Weighted Anderson clusters for a spin-(½, ½, 1, 1) Heisenberg strip with four sites, one square and one pendant spin per cell

Each cell n ∈ ℤ has spins aₙ, bₙ, cₙ and dₙ of lengths ½, ½, 1 and 1 (ħ = 1), and

H = Σₙ [aₙ·bₙ + aₙ·cₙ + aₙ·dₙ + cₙ·aₙ₊₁ + dₙ·aₙ₊₁].

Bound the ground-state energy per cell, e, by sharing each coupling among its copies in a finite cluster, equally and then optimally.

Gaps and percentage ranges come from the printed, rounded bounds, and the ranges are rounded outwards (lower ends down, upper ends up).

If the translates of K add up to H, then e is at least K's lowest level. All bounds are verified and rounded outwards. On the consecutive sites c₁, d₁, a₂, b₂, c₂, d₂, a₃ (written c₁…a₃), equal shares give

K = a₂·b₂ + a₂·c₂ + a₂·d₂ + (1/2) (c₁·a₂ + c₂·a₃ + d₁·a₂ + d₂·a₃).

The lowest sectors of K begin at −2.236 for total spin ½ (30 multiplets), −2.485 for 3/2 (42), −2.684 for 5/2 (34) and −2.897 for 7/2 (18). So e ≥ −2.897.

The lowest multiplet has ⟨c₁·a₂⟩ = −0.50 and ⟨c₂·a₃⟩ = −0.74; ⟨d₁·a₂⟩ = −0.50 and ⟨d₂·a₃⟩ = −0.74. To first order, moving part of a positive coupling to a copy with a higher mean raises the level. Optimizing and rounding gives

K = a₂·b₂ + a₂·c₂ + a₂·d₂ + c₁·a₂ + d₁·a₂.

The lowest sectors of K begin at −1.750 for total spin 3/2, −2.25 for 5/2, −2.75 for 7/2 and −2.75 for 9/2. So e ≥ −2.75. These shares leave a₃ out altogether.

Matrix-product states of bond dimension χ give e ≤ −2.632 (χ = 2) and −2.727 (χ = 4 to 48). For 10 of the 20 clusters tried, picked by their results, the table has the lower bound with equal shares, that level's total spin, and the bound with optimized shares. A gap is the distance to −2.727 as a fraction of |e| ≈ 2.727.

cluster | spins | states | equal shares | total spin | gap | optimized | gap | time
a₁…a₂ | 5 | 72 | −3.233 | 3/2 | 19% | −3.233 | 19% | 0.01 s
c₁…d₂ | 6 | 324 | −2.75 | 4 | 0.84% | −2.75 | 0.84% | 0.01 s
a₁…c₂ | 7 | 432 | −3.051 | 3 | 12% | −3.047 | 12% | 0.05 s
d₁…b₃ | 7 | 432 | −3.051 | 3 | 12% | −3.047 | 12% | 0.05 s
b₁…d₂ | 7 | 648 | −2.75 | degenerate | 0.84% | −2.75 | 0.84% | 0.02 s
c₁…a₃ | 7 | 648 | −2.897 | 7/2 | 6.2% | −2.75 | 0.84% | 0.04 s
a₁…d₂ | 8 | 1296 | −2.882 | 4 | 5.7% | −2.750 | 0.84% | 0.07 s
c₁…c₃ | 9 | 3888 | −2.826 | 5 | 3.6% | −2.749 | 0.81% | 0.2 s
c₁…d₃ | 10 | 11664 | −2.739 | 6 | 0.44% | −2.739 | 0.44% | 0.3 s
a₁…c₃ | 11 | 15552 | −2.880 | 5 | 5.6% | −2.749 | 0.81% | 2 s

So −2.739 ≤ e ≤ −2.727. The lower bound comes from the row c₁…d₃, whose shares are listed below. The cluster a₁…c₂, which cuts c₀·a₁, d₀·a₁ on the left and a₂·d₂, c₂·a₃ on the right, leaves an optimized gap of 0.320, which is 14 times the 0.023 of b₁…d₂, which cuts a₁·b₁, a₁·c₁, a₁·d₁ on the left and c₂·a₃, d₂·a₃ on the right.

On c₁…d₃, the rounded shares below, listed from left to right, prove e ≥ −2.739. At the optimum, some state of the lowest level gives all copies of a term one mean. The means are uncertified.

term | copies' means at equal shares | new shares | common mean at the optimum | trial state
aₙ·bₙ | −0.31, −0.31 | 0.5, 0.5 | −0.308 | −0.310
aₙ·cₙ | −0.60, −0.62 | 0.52, 0.48 | −0.608 | −0.604
aₙ·dₙ | −0.60, −0.62 | 0.52, 0.48 | −0.608 | −0.604
cₙ·aₙ₊₁ | −0.62, −0.60 | 0.49, 0.51 | −0.608 | −0.604
dₙ·aₙ₊₁ | −0.62, −0.60 | 0.49, 0.51 | −0.608 | −0.604

The classical energy is −2.25, so fluctuations deepen it by 21.2 to 21.8%. Linear spin-wave theory gives −2.7225, above [−2.739, −2.727].

With coupling J on dₙ·aₙ₊₁, the cluster c₁…a₃ has these rounded best shares. The upper bounds use χ ≤ 16.

J | equal-share bound | shares of cₙ·aₙ₊₁ | dₙ·aₙ₊₁ | e ≥ | e ≤
0.25 | −2.489 | 1, 0 | 0.25, 0 | −2.353 | −2.330
0.5 | −2.611 | 1, 0 | 0.5, 0 | −2.471 | −2.449
1.5 | −3.228 | 1, 0 | 1.5, 0 | −3.078 | −3.050
2 | −3.592 | 1, 0 | 2, 0 | −3.443 | −3.409